A random-field ferromagnet on the kagome lattice, repeating every 12 sites

The infinite kagome lattice consists of the integer points (x, y) with x and y not both even, with metric R² = x² + xy + y². Spins σ = ±1 have H = −Σ J σσ′ − Σ η σ, with bonds on the pairs at R² = 1. The couplings have periods (4,0) and (0,4). A cell's sites are a (1,0), b (3,0), c (0,1), d (1,1), e (2,1), f (3,1), g (1,2), h (3,2), i (0,3), j (1,3), k (2,3), l (3,3). Two letters name a bond, which may cross into the next cell. Unless listed, J = 1 and η = 0.

Sample 1: η = −3 on a; η = 3 on f, k; η = −4 on h.
Sample 2: η = 1 on k; η = −4 on a, c; η = 4 on f.
Sample 3: η = 1 on f, i; η = −2 on b; η = −3 on e; η = 4 on h.
Sample 4: η = −1 on k; η = −3 on b; η = 4 on e.

Bound each sample's ground-state energy per cell, E₀, over all configurations of the infinite lattice.

Per cell, E = −S + 2W, where S is the sum of the strengths |J| and |η|, and W is that sum over the broken (positive) terms. A path of bonds between opposite fields, written [a…b], must break a bond or an end's field. If such paths are weighted so that those through each term add to at most its strength, their total weight is at most W. Those tried here repeat no letter and have at most 6 terms.

Sample 1 has S = 37. Its shortest candidates have 3 terms ([ak], [fh], [hk]), and the best weights give W ≥ 3. Breaking ak, fh, hk in every cell would pay for these, but gives [acf] no break. Allowing up to 4, 5 terms (7, 14 candidates) gives 5, 6.
The certificate puts weight 1 on [ak], [fh], [hk], [acf], [hlk], [adef]. So E₀ ≥ −37 + 2·6 = −25.
Setting σ = −1 on the whole cell breaks f, k (a single letter is a field), so W = 6 and E₀ = −25. The shortest paths proved 50% of W. A ground state can break terms with spare strength only at zero density, and here these are aj, be, bf, bi, bl, cd, ch, dg, eg, gi, gj, ij, il, jk, h.

Sample 2 has S = 37. Its shortest candidates have 3 terms ([ak], [cf]), and the best weights give W ≥ 2. Breaking ak, cf in every cell would pay for these, but gives [ajk] no break. Allowing up to 4, 5, 6 terms (7, 17, 41 candidates) gives 3, 4, 5.
The certificate puts weight 1 on [ak], [cf], [chf], [cdef], [ajibf]. So E₀ ≥ −37 + 2·5 = −27.
Setting σ = −1 on the whole cell breaks f, k, so W = 5 and E₀ = −27. The shortest paths proved 40% of W. Strength is spare on ac, ad, be, bl, dg, eg, gi, gj, hk, hl, il, jk, kl, a, c.

Sample 3 has S = 35. Its shortest candidates have 3 terms ([bf], [bi], [ef]), and the best weights give W ≥ 2. Breaking bi, f in every cell would pay for these, but gives [bfh] no break. Allowing up to 4, 5 terms (11, 26 candidates) gives 4, 5.
The certificate puts weight 1 on [bi], [ef], [bfh], [eblh], [edch]. So E₀ ≥ −35 + 2·5 = −25.
Setting σ = +1 on the whole cell breaks b, e, so W = 5 and E₀ = −25. The shortest paths proved 40% of W. Strength is spare on ac, ad, aj, ak, cf, dg, eg, gi, gj, hk, ij, il, jk, kl, h.

Sample 4 has S = 32. Its shortest candidate has 3 terms ([be]), and the best weights give W ≥ 1. Breaking be in every cell would pay for it, but gives [bfe] no break. Allowing up to 4, 5 terms (2, 7 candidates) gives 2, 4.
The certificate puts weight 1 on [be], [bfe], [bige], [edak]. So E₀ ≥ −32 + 2·4 = −24.
Setting σ = +1 on the whole cell breaks b, k, so W = 4 and E₀ = −24. The shortest paths proved 25% of W. Strength is spare on ac, aj, bl, cd, cf, ch, dg, fh, gj, hk, hl, ij, il, jk, kl.

All this took 0.09 s.